Stark shift of HSK at 1 kV/cm

Treat HSK as a rigid rotor with principal axes a, b and c, ignoring nuclear spin. Its calculated dipole (B3LYP/def2-TZVPPD) is 10.13 D along the a axis and 0.4 D along the b axis. With no angular momentum about the field, a state is a function of the field's direction n = (x, y, z) in the frame (a, b, c). In GHz, with its rounded rotational constants, a coupling of 0.5034 per D·kV/cm and L = −i n×∇ on the unit sphere,

H = 289.5 L_x² + 3.483 L_y² + 3.442 L_z² − 5.1x − 0.2y.

Bound its lowest eigenvalue E, and how well 1 kV/cm orients the dipole. All claims are about this model, not about experiment.

Bounds, including derived ones and any figure marked "at least", are rounded outwards (lower ones down, upper ones up), and the field term's minimum is rounded down. Gaps and percentages come from the printed bounds.

The field term alone gives E ≥ −5.10393. To use the kinetic energy, take Barta's bound E ≥ min Hψ/ψ with ψ = exp(k·n). The linear part of this local energy is (6.925k_x − 5.1)x + (292.942k_y − 0.2)y, when k_z = 0, and the rest is −289.5(n×k)_x² − 3.483(n×k)_y² − 3.442(n×k)_z². Cancelling the linear part, with k ≈ (0.736, 0.000683, 0), proves E ≥ −1.890. The better choice k = (0.58, 0.0007, 0) has

Hψ/ψ ≈ −1.0835x + 0.0051y − 2×10⁻⁶ x² + 0.0028xy − 1.1579y² − 1.1718z².

Add 1.172(x² + y² + z² − 1), which is zero, and complete the squares:

1.172(x + 0.001192y − 0.4622)² + 0.01411(y + 0.2251)² + 0.0001769z² − 1.4231.

Done in exact fractions, this gives E ≥ −1.424.

From above, k = (0.66, 0, 0) has |⟨n⟩| = coth 2|k| − 1/(2|k|) = 0.3961143, with |k| = 0.6600000, and energy (0.3961143/0.6600000)(3.4625·0.66² + 146.471·0² − 5.1·0.66 − 0.2·0). Hence E ≤ −1.1149.

For a convergent ladder, keep the spherical harmonics up to J, and within the rest replace the field term by its minimum, about −5.10393. That lowers H and leaves only shell J + 1 coupled; higher shells lie above 3.442(J + 2)(J + 3) − 5.10393. At J = 0 the coupled levels solve E = −5.1²/[3(1.821 − E)] − 0.2²/[3(287.838 − E)], the rest of shell 1 lies at 287.879, and the bound is the least of all these.

J | lower | Ritz (upper) | gap/|E| | time
0 | −2.2 | 0 | 196% | 5 ms
1 | −1.134 | −1.082 | 4.6% | 6 ms
2 | −1.12200 | −1.12166 | 0.030% | 6 ms
3 | −1.1219551 | −1.1219543 | 7.1×10⁻⁵% | 9 ms
4 | −1.1219550 | −1.1219549 | 8.9×10⁻⁶% | 7 ms

So the exponentials miss E by 27% from below and 0.63% from above, and the ladder passes them at J = 1 and J = 2. Second-order perturbation theory, −(5.1²/6.925 + 0.2²/292.942)/3 = −1.252, is too low by at least 0.13. Harmonic libration about the field, with quanta 5.928 and 6.327, gives half their sum less 5.10393, or 1.024, too high by at least 2.1. Taken alone, the dipole along a gives [−1.1220, −1.1219] and the dipole along b gives [−4.5518×10⁻⁵, −4.5513×10⁻⁵]; their sum is not excluded.

E is concave in the field, and its slope against the relative field is −√(5.1² + 0.2²)⟨cos⟩, for the angle between dipole and field. At 0.99 and 1.01 kV/cm it is at least −1.10166 and −1.1424, against at most −1.12195 midway. So (−1.10166 + 1.12195)/0.01 ≤ √(5.1² + 0.2²)⟨cos⟩ ≤ (−1.12195 + 1.1424)/0.01, and for HSK ⟨cos⟩ lies in [0.3975, 0.4007]. The last Ritz state has ⟨n⟩ = (0.399, 0.0004, 0), uncertified, for a dipole along (0.999, 0.039, 0). The next eigenvalue of this H, 6.925 above E without a field, lies in [7.542375, 7.542376] by the last row's matrices, which is 8.66432 to 8.66434 above it.

Gaps and ratios use the printed bounds unless stated. Intermediate decimals and uncertified values are each rounded from full precision. The comparisons with E use the table's best bounds, which are tighter than the worked exponentials'.